Glauber dynamics of a lattice gas on the breathing kagome lattice

Every site of the breathing kagome lattice (each site has 2 up-triangle bonds and 2 down-triangle bonds) has a particle (●) or none (○). A configuration's weight has a factor 3 per up-triangle bond with both ends occupied, 2 per down-triangle bond with both ends occupied and 2 per particle. At rate 1 each site is redrawn given the rest. Bound the generator's least nonzero decay rate Δ, for all large periodic systems whose sides are multiples of 6 cells.

All bounds and ranges are rounded outwards (lower limits down, upper ones up). The percentage width comes from the printed bounds.

Dobrushin's bound. A one-site difference between two coupled copies heals at rate 1. It spreads to a neighbour no faster than its influence, the total variation by which it changes that neighbour's law. So Δ ≥ 1 − Σ influence. Throughout, outside neighbours are treated as independent, even if shared or adjacent, which only adds cases. A site's law, as one neighbour (the partner) changes, with one row for each value of its odds:
other neighbours | odds ●:○ without the partner | P(●) if the partner is ●, ○ | influence
up-triangle bond:
up-triangle ●, down-triangle ●● | 24:1 | 72/73, 24/25 | 48/1825
up-triangle ●, down-triangle ●○ | 12:1 | 36/37, 12/13 | 24/481
up-triangle ●, down-triangle ○○ | 6:1 | 18/19, 6/7 | 12/133
up-triangle ○, down-triangle ●● | 8:1 | 24/25, 8/9 | 16/225
up-triangle ○, down-triangle ●○ | 4:1 | 12/13, 4/5 | 8/65
up-triangle ○, down-triangle ○○ | 2:1 | 6/7, 2/3 | 4/21
down-triangle bond:
up-triangle ●●, down-triangle ● | 36:1 | 72/73, 36/37 | 36/2701
up-triangle ●●, down-triangle ○ | 18:1 | 36/37, 18/19 | 18/703
up-triangle ●○, down-triangle ● | 12:1 | 24/25, 12/13 | 12/325
up-triangle ●○, down-triangle ○ | 6:1 | 12/13, 6/7 | 6/91
up-triangle ○○, down-triangle ● | 4:1 | 8/9, 4/5 | 4/45
up-triangle ○○, down-triangle ○ | 2:1 | 4/5, 2/3 | 2/15
Here 1 − (2·4/21 + 2·2/15) gives Δ ≥ 37/105.

Pairs. Minus the generator is a sum H of projectors hₓ = 1 − (conditional average over site x), which commute unless adjacent, so H² ≥ H + Σ{h,h′} over bonds. Also {h,h′} ≥ −c(h + h′), with c the two sites' maximal correlation given the rest. The largest distinct values:
bond | their odds without each other | joint weights | c²
up-triangle | 2:1, 2:1 | [[12,2], [2,1]] | 8²/(14·3·14·3) = 16/441
down-triangle | 2:1, 2:1 | [[8,2], [2,1]] | 4²/(10·3·10·3) = 4/225
So the largest c on each bond equals the largest influence, and this gains nothing on Dobrushin.

The coefficient of h may depend on the other sites, which h leaves alone. An exact check shows {h,h′} + ah + a′h′ ≥ 0 with these a, listed by the site's odds without its partner, for partner ●, ○:
down-triangle bond: 36:1 → 0.03, −0.04; 18:1 → 0.05, −0.06; 12:1 → 0.05, −0.05; 6:1 → 0.11, −0.11; 4:1 → 0.18, −0.17; 2:1 → 0.47, −0.01
up-triangle bond: 24:1 → 0.05, −0.05; 12:1 → 0.08, −0.07; 6:1 → 0.14, −0.1; 8:1 → 0.11, −0.1; 4:1 → 0.18, −0.06; 2:1 → 0.5, 0.09
Over its bonds, a site's a add up, for example, to 2·0.03 + 2·0.05 = 0.16 amid up-triangle ●●, down-triangle ●●; −0.04 + 0.05 + 2·0.08 = 0.17 amid up-triangle ●●, down-triangle ●○; −2·0.06 + 2·0.14 = 0.16 amid up-triangle ●●, down-triangle ○○; 2·0.05 − 0.05 + 0.11 = 0.16 amid up-triangle ●○, down-triangle ●●; −0.05 + 0.11 − 0.07 + 0.18 = 0.17 amid up-triangle ●○, down-triangle ●○; −2·0.11 − 0.1 + 0.5 = 0.18 amid up-triangle ●○, down-triangle ○○; 2·0.18 − 2·0.1 = 0.16 amid up-triangle ○○, down-triangle ●●. The largest possible sum is 0.18, so Δ ≥ 0.82.

Clusters. A semidefinite program shares the products in H² among the bonds and the connected sets of k sites, so that each set's Σb{h,h′} + Σah is ≥ 0 for every boundary. Then Δ ≥ 1 − Σa, summed over the sets that contain a site.
k | shapes | boundary cases | Δ ≥ (each a constant) | Δ ≥ (each a depends on the neighbours) | unknowns in the latter | seconds
2 | 2 | 42 | 0.352 | 0.854 | 24 | 0.02
3 | 3 | 206 | 0.588 | 0.900 | 87 | 0.2
4 | 4 | 786 | 0.689 | 0.9100 | 168 | 9
Without the positive products of non-neighbours, k = 4 gives 0.900.

Upper bound. Δ ≤ ⟨H²⟩/⟨H⟩ for any test function. Take Σεₓuₓ, with u = 1, 0 on ●, ○ and ε of one sign. With dₓ = hₓuₓ, the ratio is 1 + 2Σ_bonds Re(ε*ε′)⟨dd′⟩/Σ_sites |ε|²⟨d²⟩. Each average lies between its extremes over all boundary conditions of a surrounding patch:
patch | ⟨d²⟩ | ⟨dd′⟩ up-triangle | ⟨dd′⟩ down-triangle | Δ ≤
7 sites (0.01 s) | 0.0146 to 0.0194 | −0.000787 to −0.000423 | −0.000369 to −0.00021 | 0.935
10 sites (0.01 s) | 0.0146 to 0.017 | −0.000604 to −0.000424 | −0.000328 to −0.000211 | 0.926
14 sites (0.02 s) | 0.0146 to 0.015 | −0.000496 to −0.000425 | −0.000255 to −0.000211 | 0.9152
20 sites (0.5 s) | 0.01468 to 0.01478 | −0.000431 to −0.000425 | −0.000216 to −0.000212 | 0.9139
Per cell, the last is 1 + (−6·0.000425 − 6·0.000212)/(3·0.01478). So 0.9100 ≤ Δ ≤ 0.9139, a width of 0.43% of the upper bound.